Moment hierarchy for the spin-1/2 Heisenberg model on the J₁–J₂–J₃ honeycomb lattice, J = (−1, 0.3, 0.2)

Spins 1/2 sit on the infinite J₁–J₂–J₃ honeycomb lattice. Its 2D cell has two sites (A1, A2), and A2(−1,0) is A2 shifted by (−1,0) cells. Each cell's twelve bonds form three symmetry classes:
class 1, J₁ = −1: A1–A2, A1–A2(−1,0), A1–A2(0,−1) (first neighbours, making a connected net)
class 2, J₂ = 0.3: A1–A1(1,0), A1–A1(0,1), A1–A1(1,−1), A2–A2(1,0), A2–A2(0,1), A2–A2(1,−1) (second neighbours, making separate nets)
class 3, J₃ = 0.2: A1–A2(1,−1), A1–A2(−1,1), A1–A2(−1,−1) (third neighbours, making separate nets)
H = Σ J Sᵢ·Sⱼ counts each bond once, with ħ = 1. Bound the ground-state energy per site, e.

Bounds and proved ranges are rounded outwards (lower ends down, upper ends up), and a tiny safety margin can shift even round values. Gaps and percentages come from the printed numbers.

Let c₁, c₂, c₃ be the means of ⟨S·S⟩ over each class. Then e = −1.5 c₁ + 0.9 c₂ + 0.3 c₃. Adding angular momenta shows −c₁ ≥ −1/4 on a bond, 6c₂ + 3c₃ ≥ −11/4 on a nine-arm star and 3c₂ ≥ −3/4 on a triangle (A1, A1(1,0), A1(1,−1)). Multiplying by 1.5, 0.1 and 0.1 and summing gives e ≥ −0.7250.

Any state bounds e from above. These repeat a unit along the given cell vectors, perhaps with commuting or disjoint gates on top, so that interval arithmetic can evaluate them on the infinite lattice.
optimized unit | repeated by | e ≤
four unentangled spins | (1,0) (1,−2) | −0.275 + 10⁻⁶
four spins with 24 commuting gates exp(−iθSᶻSᶻ), one a bond, in local axes | (1,0) (1,−2) | −0.3415
one 16-site cluster | (3,−2) (1,2) | −0.3273
one 16-site cluster joined by four 4-site gates | (3,−2) (1,2) | −0.3367

The matrix ⟨P†Q⟩ over any list of operators is positive semidefinite in every state. A ground state averaged over symmetries keeps its energy, so entries can be equated under translations and 12 point operations, and many vanish or coincide by spin symmetries and time reversal. Optimizing over the remaining entries, or moments, is a semidefinite program, whose dual certificate is verified in interval arithmetic. The list is centred on A1, with 1 included, and reach is the sum of an operator's sites' distances from the centre, in bonds. For example, with A1, A2, A1(1,0) as sites 0 to 2, the matrix's real part, summed over components, includes
P \ Q | S₀ | S₁ | S₂ | iS₀×S₁ | iS₀×S₂
S₀ | 3/4 | c₁ | c₂ | −c₁ | −c₂
S₁ | c₁ | 3/4 | c₁ | c₁ | 0
S₂ | c₂ | c₁ | 3/4 | 0 | c₂
iS₀×S₁ | −c₁ | c₁ | 0 | 3/8 − (1/2)c₁ | (1/2)c₁
iS₀×S₂ | −c₂ | 0 | c₂ | (1/2)c₁ | 3/8 − (1/2)c₂

rung | operators added (how many) | moments | e ≥ | relative gap to −0.3415 | uncertified c₁, c₂, c₃ | seconds
1 | Sᵢ to reach 1 (13) | 7 | −0.8251 | 142% | 0.25, −0.25, −0.75 | <0.1
2 | Sᵢ to reach 3 (73) | 39 | −0.8251 | 142% | 0.25, −0.25, −0.75 | <0.1
3 | Sᵢ·Sⱼ on bonds to reach 2 (45) | 99 | −0.4463 | 31% | 0.12, −0.16, −0.40 | <0.1
4 | Sᵢ×Sⱼ on bonds to reach 3 (111) | 439 | −0.3833 | 12% | 0.12, −0.13, −0.30 | 0.5
5 | rank-2 SᵢSⱼ on bonds to reach 2 (45) | 439 | −0.3833 | 12% | 0.12, −0.13, −0.30 | 0.3
6 | products of spins two steps apart to reach 2 (171) | 1200 | −0.3792 | 11% | 0.12, −0.13, −0.29 | 2
7 | three-spin products to reach 2 (264) | 1805 | −0.3734 | 9.3% | 0.11, −0.13, −0.31 | 7
Rank 2 is the symmetric traceless part of the tensor product, and pairs two steps apart get all three products. Three-spin products live on connected triples, as Sᵢ(Sⱼ·Sₖ) and Sᵢ·(Sⱼ×Sₖ). The levels of a three-arm star require 3c₃ ≥ −1.25, but rungs 1 and 2 have −2.25 and −2.25. Rung 3 has −1.20.

Starting from rung 6's −0.3792, each group of operators is either dropped or extended by one shell, and the extensions' gains were used to choose rung 7:
operators | e ≥ if dropped | next reach (how many) | moments | e ≥ if extended
Sᵢ | −0.3896 | 4 (121) | 1225 | −0.3781
Sᵢ·Sⱼ on bonds | −0.3792 | 3 (111) | 1461 | −0.3792
Sᵢ×Sⱼ on bonds | −0.3883 | 4 (165) | 1708 | −0.3790
rank-2 SᵢSⱼ on bonds | −0.3792 | 3 (111) | 1461 | −0.3792
products of spins two steps apart | −0.3833 | 3 (495) | 2458 | −0.3791
three-spin products | absent | 2 (264) | 1805 | −0.3734
Dropping Sᵢ costs most, 0.0104 or 28% of that rung's gap. Of the extensions that were run, that of three-spin products gains most, 0.0058 or 15% of that rung's gap. Adding Sᵢ·Sⱼ on bonds gained 0.3788 at first, but none of that is lost by dropping them now.

Rung 7 raises the −0.7250 worked out above to −0.3734, with a separate certificate that isn't printed. So −0.3734 ≤ e ≤ −0.3415, which is 0.0665 to 0.0984 below the unentangled state's −0.275. Diagonalizing 20 sites with periods (4,−2) (1,2) gives an uncertified −0.3602. Minimizing and maximizing a mean under rung 6 and e ≤ −0.3415 bounds it too.
symmetry-averaged mean | rung 7, uncertified | best trial state | proved range
c₁ | 0.110 | 0.103 | 0.077 to 0.156
c₂ | −0.128 | −0.113 | −0.176 to −0.049
c₃ | −0.310 | −0.284 | −0.367 to −0.134
S·S on A1–A2(1,0) (2 steps) | 0.049 | not run | −0.118 to 0.102
S·S on A1–A1(1,1) (2 steps) | −0.067 | not run | −0.159 to 0.118
S·S on A1–A2(1,1) (3 steps) | −0.178 | not run | ≥ −0.371
S·S on A1–A2(2,0) (3 steps) | 0.068 | not run | not run
S·S on A1–A2(2,1) (4 steps) | 0.070 | not run | not run

At other values of J₂, rung 6 and a state with commuting gates, its repeating unit and angles chosen afresh for each row, give these bounds, beside the rung's uncertified means:
J₂ | e ≥ | e ≤ | relative gap | c₁ | c₂ | c₃ | S·S on A1–A2(1,0)
−0.3 | −0.5251 | −0.5249 | 0.038% | 0.25 | 0.25 | 0.25 | 0.25
−0.1 | −0.3751 | −0.3749 | 0.053% | 0.25 | 0.25 | 0.25 | 0.25
0.1 | −0.3144 | −0.2800 | 12% | 0.14 | −0.08 | −0.27 | 0.01
0.5 | −0.4618 | −0.4126 | 12% | 0.11 | −0.15 | −0.27 | 0.03
0.7 | −0.5559 | −0.4883 | 14% | 0.09 | −0.16 | −0.23 | 0.02
1.1 | −0.7657 | −0.6392 | 20% | 0.07 | −0.18 | −0.17 | 0.01